Band minimum with Rashba spin–orbit coupling, in a square lattice with plane group p4mm

A spin-½ particle in the infinite plane has H = p² + 1.5 p₁σy − 1.5 p₂σx + V, where p₁ and p₂ are the components of −i∇ along ∇x and across it (on the side of ∇y), and

V = −C₁ + 0.8 C₂ − 1.5 C₃
C₁ = cos x + cos y
C₂ = cos 2x cos y + cos x cos 2y
C₃ = cos 2x cos 2y

Lengths are in units of a/2π and energies of (2πħ/a)²/2m, for a square of side a. Reciprocal vectors G = (h, j) have integer entries, and |G|² = h² + j². Bound its least energy E₁ over all Bloch vectors.

Bounds are rounded outwards (lower ones down, upper ones up), and squared distances are rounded up. Percentages come from the printed numbers.

Term by term V ≥ −(1×2 + 0.8×2 + 1.5×1) = −5.1, and subdividing the cell proves V ≥ v = −2.01. First bound E₀, the least energy of p² + V, whose eigenfunction is positive and so fully symmetric.

function | t = p² | mean square
f₁ = 1 | 0 | 1
f₂ = cos x + cos y | 1 | 1
f₃ = cos x cos y | 2 | 1/4
f₄ = cos 2x + cos 2y | 4 | 1
f₅ = cos 2x cos y + cos x cos 2y | 5 | 1/2
f₆ = cos 2x cos 2y | 8 | 1/4
f₇ = cos 3x cos y + cos x cos 3y | 10 | 1/2
f₈ = cos 3x cos 2y + cos 2x cos 3y | 13 | 1/2

C₁f₁ = f₂
C₂f₁ = f₅
C₃f₁ = f₆
Vf₁ = −f₂ + 0.8 f₅ − 1.5 f₆
C₁f₂ = f₁ + 2 f₃ + (1/2) f₄
C₂f₂ = f₃ + (1/2) f₄ + f₆ + (1/2) f₇
C₃f₂ = (1/2) f₅ + (1/2) f₈
Vf₂ = −f₁ − 1.2 f₃ − 0.1 f₄ − 0.75 f₅ + 0.8 f₆ + 0.4 f₇ − 0.75 f₈

Orthogonal to f₁ and f₂, p² + V ≥ t + v ≥ 2 − 2.01 = −0.01. So E = −0.802 is a lower bound if the Schur complement of p² + V − E on f₁ and f₂ is nonnegative. Each other function lowers that by at most the product of its couplings over t + v − E, which leaves [[a, b], [b, c]], with
a = 0.802 − 0.32/3.792 − 0.5625/6.792 ≥ 0.6347
c = 1.802 − 0.36/0.792 − 0.01/2.792 − 0.28125/3.792 − 0.16/6.792 − 0.08/8.792 − 0.28125/11.792 ≥ 1.2131
|b| = |−1 + 0.3/3.792 + 0.3/6.792| ≤ 0.8768
As a > 0 and ac ≥ b², E₀ ≥ −0.802. From above, f₁ + u f₂ has energy (−2 u + u²)/(1 + u²), and u = 0.62 gives E₀ ≤ −0.618. More functions give −0.6922 ≤ E₀ ≤ −0.6921.

Without V the least energy is min [p² − 1.5 |p|] = −0.5625, so E₁ ≥ −2.573. Multiplying the minimizing spinor plane wave by that eigenfunction gives E₁ ≤ E₀ − 0.5625 ≤ −1.254. Completing squares, H = (p₁ + 0.75σy)² + (p₂ − 0.75σx)² − 1.125 + V. A gauge field, even a matrix one, can't bring the kinetic energy below that of the spinor's modulus, so this diamagnetic inequality gives E₁ ≥ E₀ − 1.125 ≥ −1.818. Or give a share s of p² to the spin terms and the rest to V, and add the two parts' least energies. These rows include the best of s = 0.1, 0.2, …, 0.9:

s | spin part ≥ | lattice part ≥ | E₁ ≥
0.6 | −0.938 | −0.981 | −1.919
0.8 | −0.704 | −1.155 | −1.859

V's symmetries, with the spin turned to match, and time reversal leave 1/8 of the zone, a triangle with corners Γ = (0, 0), X = (1/2, 0) and M = (1/2, 1/2). Keep 218 spinor waves, and use H ≥ p² − 1.5 |p| − 2.01 on the rest, with |p| ≥ |G| − max |k|, in a Schur complement at energy 0.5, to get a lower matrix. Cut the domain into cells, and let μ be the lower matrix's least eigenvalue at k, which is at most the lowest band there. For any point c, μ − |k − c|² is concave in k, so its least value at the corners bounds the whole cell. With rounded entries, eight triangles give E₁ ≥ −1.506:

corners | μ there | c | squared distance to c | least difference
Γ, (1/4, 0), (1/4, 1/4) | −1.451, −1.471, −1.485 | (0.17, 0.15) | 0.052, 0.029, 0.017 | −1.503
(1/4, 0), (3/8, 1/8), (1/4, 1/4) | −1.471, −1.480, −1.485 | (0.26, 0.15) | 0.023, 0.014, 0.011 | −1.496
(1/4, 0), X, (3/8, 1/8) | −1.471, −1.471, −1.480 | (0.38, 0.04) | 0.019, 0.016, 0.008 | −1.490
(1/4, 1/4), (3/8, 1/8), (1/2, 1/4) | −1.485, −1.480, −1.490 | (0.38, 0.25) | 0.017, 0.016, 0.015 | −1.505
(1/4, 1/4), (1/2, 1/4), (3/8, 3/8) | −1.485, −1.490, −1.494 | (0.38, 0.28) | 0.018, 0.016, 0.010 | −1.506
(3/8, 1/8), X, (1/2, 1/4) | −1.480, −1.471, −1.490 | (0.5, 0.16) | 0.017, 0.026, 0.009 | −1.499
(3/8, 3/8), (1/2, 1/4), (1/2, 3/8) | −1.494, −1.490, −1.494 | (0.44, 0.33) | 0.007, 0.010, 0.006 | −1.501
(3/8, 3/8), (1/2, 3/8), M | −1.494, −1.494, −1.491 | (0.44, 0.43) | 0.008, 0.007, 0.009 | −1.502

Ritz's value at (13/32, 13/32), found by the bisection below, gives E₁ ≤ −1.494131. The slack is the distance to the best upper bound, as a share of E₀ − E₁ ≈ 0.802. Now bisect the worst cell repeatedly, each half keeping its parent's bound if that is better. Here the corner values and distances aren't rounded.

method | E₁ ≥ | slack | time
diamagnetic | −1.818 | 40% | –
sharing, s = 0.8 | −1.859 | 45% | –
one triangle | −1.597 | 13% | 51 ms
eight triangles | −1.5035 | 1.2% | 0.5 s
30 triangles | −1.49493 | 0.10% | 1.8 s
120 triangles | −1.494147 | 0.0020% | 7.4 s

So −1.494147 ≤ E₁ ≤ −1.494131. At Γ the band is at least −1.451, so the minimum isn't there. The spin terms gain between 1.42 and 1.43 times what they do without V. At other couplings:

spin–orbit terms times | E₀ − E₁ | without V | a near-best k
0.5 | [0.231, 0.233] | 0.141 | (0.36, 0.34)
1 | [0.801, 0.803] | 0.563 | (0.41, 0.41)
1.5 | [1.590, 1.591] | 1.266 | (0.06, 0)